Rydberg blockade on a 16-site patch of the square lattice, at detuning Δ = 1.5

16 atoms sit on a square grid of spacing 1 (dots are empty):
  .  .  .  1  .
  .  .  2  3  .
  .  4  5  6  7
  8  9 10 11  .
  . 12 13 14 15
  .  . 16  .  .
A radius of 1.2 blockades 20 pairs: 1–3, 2–3, 2–5, 3–6, 4–5, 4–9, 5–6, 5–10, 6–7, 6–11, 8–9, 9–10, 9–12, 10–11, 10–13, 11–14, 12–13, 13–14, 13–16, 14–15. No such pair may be doubly excited. In units of half the Rabi frequency, H = −Σ σˣᵢ − Δk on the allowed configurations, where k counts excited atoms and Δ = 1.5. Bound the lowest energy E₀.

Bounds, including those on Hψ/ψ, ⟨k⟩ and the cliques' levels, are rounded outwards (lower ones down, upper ones up). Widths come from the printed bounds.

Keeping the blockade only inside the cliques {1,3}, {2,5}, {4}, {6,7}, {8,9}, {10,11}, {12}, {13,16}, {14,15} enlarges the space, which can only lower the energy. Each clique is then a superatom whose drive grows as √size, with lowest level −(1.5 + √(2.25 + 4×2))/2 > −2.351 and −(1.5 + √(2.25 + 4×1))/2 = −2, so E₀ ≥ −7×2.351 − 2×2 = −20.457.

Off-diagonal elements are ≤ 0, so E₀ ≥ min Hψ/ψ for any ψ > 0 (Barta). The N(k) configurations with k excitations leave at most F(k) atoms free to be excited. Take ψ = 1.2ᵏ. Then Hψ/ψ (last column) is lowest for an excited set that leaves the most free:
k | N | such a set | its free atoms | F | −k/1.2 − 1.5k − 1.2F ≥
0 | 1 | {} | {1…16} | 16 | −19.2
1 | 16 | {1} | {2,4…16} | 14 | −19.14
2 | 100 | {1,2} | {4,6…16} | 12 | −19.07
3 | 322 | {8,12,16} | {1…7,10,11,14,15} | 11 | −20.2
4 | 595 | {1,2,4,8} | {6,7,10…16} | 9 | −20.14
5 | 665 | {1,2,4,7,8} | {10…16} | 7 | −20.07
6 | 458 | {1,2,4,8,12,16} | {6,7,10,11,14,15} | 6 | −21.2
7 | 192 | {1,2,4,7,8,12,16} | {10,11,14,15} | 4 | −21.14
8 | 46 | {1,2,4,6,8,10,12,16} | {14,15} | 2 | −21.07
9 | 5 | {1,2,4,6,8,10,12,14,16} | {} | 0 | −21
So this ψ gives E₀ ≥ −21.20. From above, ψ = 1.9ᵏ weights the rows by N×3.61ᵏ, mostly k = 4 (2.1%), k = 5 (8.3%), k = 6 (20.6%), k = 7 (31.2%), k = 8 (27.0%) and k = 9 (10.6%). The unrounded weights give ⟨k⟩ ≥ 7.034, so E₀ ≤ −(1.5 + 2/1.9)⟨k⟩ ≤ −17.95.

Now let ψ be any function of k. Barta gives E₀ ≥ −20.95 if every ratio r(k) = ψ(k+1)/ψ(k) has F(k)r(k) ≤ 20.95 − 1.5k − k/r(k−1). Rounding each down:
  r(0) = 20.95/16 → 1.309
  r(1) = (20.95 − 1.5 − 1/1.309)/14 → 1.334
  r(2) = (20.95 − 3 − 2/1.334)/12 → 1.37
  r(3) = (20.95 − 4.5 − 3/1.37)/11 → 1.296
  r(4) = (20.95 − 6 − 4/1.296)/9 → 1.318
  r(5) = (20.95 − 7.5 − 5/1.318)/7 → 1.379
  r(6) = (20.95 − 9 − 6/1.379)/6 → 1.266
  r(7) = (20.95 − 10.5 − 7/1.266)/4 → 1.23
  r(8) = (20.95 − 12 − 8/1.23)/2 → 1.222
and finally 20.95 − 13.5 − 9/1.222 ≈ 0.085 ≥ 0. This is a tridiagonal eigenproblem with squared off-diagonals (k+1)F(k) = 16, 28, 36, 44, 45, 42, 42, 32, 18. Rayleigh's upper bound replaces F(k) by its mean (k+1)N(k+1)/N(k), giving 16, 2²×100/16 ≈ 25.0, 3²×322/100 ≈ 29.0, 4²×595/322 ≈ 29.6, 5²×665/595 ≈ 27.9, 6²×458/665 ≈ 24.8, 7²×192/458 ≈ 20.5, 8²×46/192 ≈ 15.3, 9²×5/46 ≈ 8.80.

Barta's and Rayleigh's bounds, each optimized separately, with parameters counted after symmetry and widths relative to the 5.3004 that driving provably gains below −13.5:
  ψ(k), from the two tridiagonal eigenvalues (9 parameters): [−20.9416, −17.9683], 56%
  a factor per excited atom (16 parameters): [−19.6104, −18.7811], 16%
  × a function of k (24 parameters, 0.1 s): [−19.4810, −18.7814], 13%
  × a factor per free atom (35 parameters, 0.8 s): [−18.9406, −18.7981], 2.7%
  × pair factors at distance 2 in the blockade graph (64 parameters, 5 s): [−18.8849, −18.7985], 1.6%
  eigenvector (all 2400 configurations): [−18.8005, −18.8004]

Elsewhere ψ(k) gives [−3.61, −3.39] at Δ = −4, [−12.14, −9.78] at Δ = 0, [−24.47, −21.65] at Δ = 2 and [−180.90, −180.43] at Δ = 20. For large Δ the ends approach −9Δ − 18/Δ and −9Δ − 8.80/Δ.